Casimir inequalities for a spin-½ Heisenberg strip with three sites, one square and one hexagon per cell

Each cell n ∈ ℤ has spins aₙ, bₙ and cₙ of length ½ (ħ = 1), and

H = Σₙ [aₙ·aₙ₊₁ + bₙ·bₙ₊₁ + aₙ·bₙ₊₁ + bₙ·cₙ₊₁ + cₙ·aₙ₊₂].

Bound the ground-state energy per cell, e, in exact rationals by adding angular momenta.

Bounds and percentage ranges are rounded outwards (lower ends down, upper ends up), but a fraction's decimal after ≈ is rounded to the nearest. The gap and percentages come from the printed bounds.

Averaged over n, let x = ⟨aₙ·aₙ₊₁ + bₙ·bₙ₊₁⟩/2, y = ⟨aₙ·bₙ₊₁⟩ and z = ⟨bₙ·cₙ₊₁ + cₙ·aₙ₊₂⟩/2, so that e = 2x + y + 2z. A block here is two groups of spins, with one coupling inside each and one between them. The pairs in a group of total length A add up to [A(A + 1) − Σs(s + 1)]/2, and groups of lengths A ≥ B have a scalar product in [−B(A + 1), AB]. A block's lowest level, averaged over its images under the lattice's symmetries, is a linear inequality on the means, and a linear program combines these.

Single bonds give x ≥ −3/4, y ≥ −3/4 and z ≥ −3/4, so e ≥ −3/2 − 3/4 − 3/2 = −15/4 = −3.75.

Blocks of three spins:
- a₂·(a₁ + a₃) ≥ −½×(1 + 1), so x ≥ −1/2 (the last optimum had −3/4).
- b₂·(a₁ + b₁) ≥ −½×(1 + 1), so x + y ≥ −1 (was −3/2).
- c₂·(b₁ + a₄) ≥ −½×(1 + 1), so z ≥ −1/2 (was −3/4).
Then e = x + (x + y) + 2z ≥ −1/2 − 1 − 1 = −5/2 = −2.5. An optimal point is x = −1/2, y = −1/2, z = −1/2.

Blocks of four spins:
- b₂·(a₁ + b₁ + c₃) ≥ −½×(3/2 + 1), so x + y + z ≥ −5/4 (was −3/2).
- b₂·(b₁ + b₃ + c₃) ≥ −½×(3/2 + 1), so 2x + z ≥ −5/4 (was −3/2).
Then e = (x + y + z) + (1/2)(2x + z) + (1/2)z ≥ −5/4 − 5/8 − 1/4 = −17/8 = −2.125. An optimal point is x = −3/8, y = −3/8, z = −1/2.

Blocks of five spins:
- b₂·(a₁ + b₁ + b₃ + c₃) ≥ −½×(2 + 1), so 2x + y + z ≥ −3/2 (was −13/8).
Then e = (2x + y + z) + z ≥ −3/2 − 1/2 = −2. An optimal point is x = −1/4, y = −1/2, z = −1/2. Such blocks of six gain nothing in x, y and z alone.

All two-group blocks of up to six among nine consecutive spins (ordered a₁, b₁, c₁, a₂, …), with 16 unknowns, give e ≥ −1.9169 from 16 inequalities, a separate certificate that is not printed.

From above, take products of blocks in which two groups at full length are coupled to their least total spin. The projection theorem gives the moments, and a bond between blocks has their product. Periods of 1, 2 and 3 cells were searched.
- Single spins, repeated every two cells: point a₁, b₂, c₂ up and b₁, c₁, a₂ down. Then x = −1/4, y = 1/4 and z = −1/4, so e ≤ −3/4 = −0.75.
- Pairs, repeated every two cells: couple b₁ with b₂ to a singlet, so that ⟨b₁·b₂⟩ = −3/4; likewise c₁ with a₃; likewise c₂ with a₄. Then x = (3×0 − 3/4)/4 = −3/16, y = 0 and z = (2×0 − 2×3/4)/4 = −3/8, so e ≤ −9/8 = −1.125.
- Up to five spins, repeated every three cells: couple a₁ + b₃ + c₃ (spin 3/2) with a₂ + b₂ (spin 1) to total spin ½, pointing up, so that, for example, ⟨a₁·a₂⟩ = −5/12, ⟨aᶻ₁⟩ = 5/18 and ⟨aᶻ₂⟩ = −1/6; couple b₁ with c₂ to a singlet, so that ⟨b₁·c₂⟩ = −3/4; likewise c₁ with a₃. Then x = (−2×5/12 + 4×0)/6 = −5/36, y = (−2×5/12 + 0)/3 = −5/18 and z = (−2×3/4 − 5/12 + 2×0 − 5/108)/6 = −53/162, so e ≤ −98/81 ≈ −1.2099.

Numerically, locally translation-invariant density matrices on 11 spins certify e ≥ −1.790 (0.8 s for the best cluster tried), and a matrix-product state of bond dimension 32 certifies e ≤ −1.627 (2 s). The gap between the rational bounds −1.9169 (from all two-group blocks) and −98/81 is 0.707, about 43% of |e| ≈ 1.627. By the numerical bounds, the rational lower bound's own error is 17 to 42% of that gap.

The matrix-product state has x = −0.267, y = −0.292 and z = −0.401 (uncertified). Its excess over −2, which includes its own error, is the sum of each inequality's slack times its multiplier:

inequality | slack | multiplier | product
2x + y + z ≥ −3/2 | 0.273 | 1 | 0.273
z ≥ −1/2 | 0.099 | 1 | 0.099

These products, from the rounded means, add up to 0.372.

With coupling J on the z bonds, e = 2x + y + 2Jz. Keep to coupled pairs. Other blocks then matter too:
- b₂·(a₁ + b₁ + b₃) ≥ −½×(3/2 + 1), so 2x + y ≥ −5/4.

J | optimal x, y, z | e ≥
0 to 1/2 | −1/4, −3/4, −1/4 | −5/4 − (1/2)J
1/2 to 4 | −1/4, −1/2, −1/2 | −1 − J